16 bosons on Haldane's sphere at 2l = 6 with V₀ and V₂ repulsion

N = 16 bosons share the 7 orbitals of one Landau level on a sphere, a finite shell with l = 3. That is the value 2l = (1/2) N − 2 of the Read–Rezayi ν = 2 state. With n_m the number of pairs of angular momentum 2l − m (m even), and Haldane's pseudopotentials V_m as coefficients,
H = n₀ + 0.25 n₂.
Bound the ground-state energy E.

After allowing for any numerical error, bounds are rounded outwards (lower ones down, upper ones up), and the certificate's constant down. Gaps come from the printed numbers, and the shares of the excess are rounded to sum to 100%.

The 4 numbers n_m ≥ 0 sum to 120. Spread evenly over the pair states they give 65.36, the mean energy of all 74,613 states. The occupations 4008004 of the L_z orbitals give E ≤ 50.99. An unrestricted condensate (30 ms) gives E ≤ 52.87. The best vector in 2,137 occupation states (60 ms) gives E ≤ 47.06. Gaps to the best upper bound are given as shares of the 18.30 gained below that mean.

Minimizing ⟨H⟩ over mean n_m, under conditions that every state obeys, bounds E from below. The rank-k density multipole has the square G_k = 16 + 2 Σ R_k(m) n_m ≥ 0, where the 6j symbol in R_k(m) = 7(−1)^m{3 3 6−m; 3 3 k} makes it a polynomial in x = (6 − m)(7 − m)/24 − 1: R₁ = x, R₂ = (24 x² + x − 8)/15.
With G₁ alone, the minimum 39.81 has n₀ = 144/11 and n₂ ≈ 106.91, where R₁ ≈ 0.750, −0.167 and G₁ = 0. Dually, with rounded multipliers, every V_m ≥ 0.3863 + 0.8182 R₁, and Σ R_k n_m ≥ −8, so E ≥ 120·0.3863 − 8·0.8182 ≥ 39.81.
With G₁ and G₂ alone, the minimum 46.31 has n₀ = 344/11, n₂ ≈ 60.16 and n₄ = 200/7, where R₂ ≈ 0.417, −0.500, 0.317 and G₁ = G₂ = 0. Dually, again with rounded multipliers, every V_m ≥ 0.4404 + 0.6558 R₁ + 0.1623 R₂, so E ≥ 120·0.4404 − 8·0.8181 ≥ 46.30.
Each row gives the bound, and the multipole that its minimum violates most, both from unrounded n_m.
conditions | E ≥ | gap | worst multipole | time
G_k, k ≤ 1 | 39.81 | 40% | G₂ = −80 | <1 ms
G_k, k ≤ 2 | 46.31 | 4.1% | all ≥ 0 | <1 ms

A rounded certificate for the full linear program subtracts
0.328 G₁ + 0.081 G₂
from H, leaving the constant −6.54400 and pair energies ≥ 0.44033. So E ≥ 120·0.44033 − 6.54400 ≥ 46.29. The best trial state's excess of 0.77 over that sits, by unrounded values, in G₂ (76%) and n₆ (22%), with the other 2% in smaller terms. The unrounded certificate, which isn't printed, proves the stronger 46.31.

In all, 46.31 ≤ E ≤ 47.06, with the lower bound from the unrounded certificate.

The mean n_m at each optimum, and the structure factor from all the unrounded n_m (uncertified):
m | x | spread evenly | linear program | best trial
0 | 0.75 | 55.71 | 31.27 | 32.44
2 | −0.17 | 38.57 | 60.16 | 58.46
4 | −0.75 | 21.43 | 28.57 | 26.06
6 | −1.00 | 4.29 | 0 | 3.04
G_k/16 for k = 1, …, 6, linear program: 0, 0, 3.50, 3.08, 4.45, 2.83.
Best trial: 0.00, 0.45, 3.06, 3.52, 3.89, 3.07.

With the same H and other fluxes:
2l | E ≥ | E ≤
4 | 63.42 | 63.76
5 | 53.82 | 54.48
6 | 46.31 | 47.06
7 | 40.25 | 41.18
The cusp E(5) + E(7) − 2E(6) lies between −0.05 and 3.04, which leaves its sign open.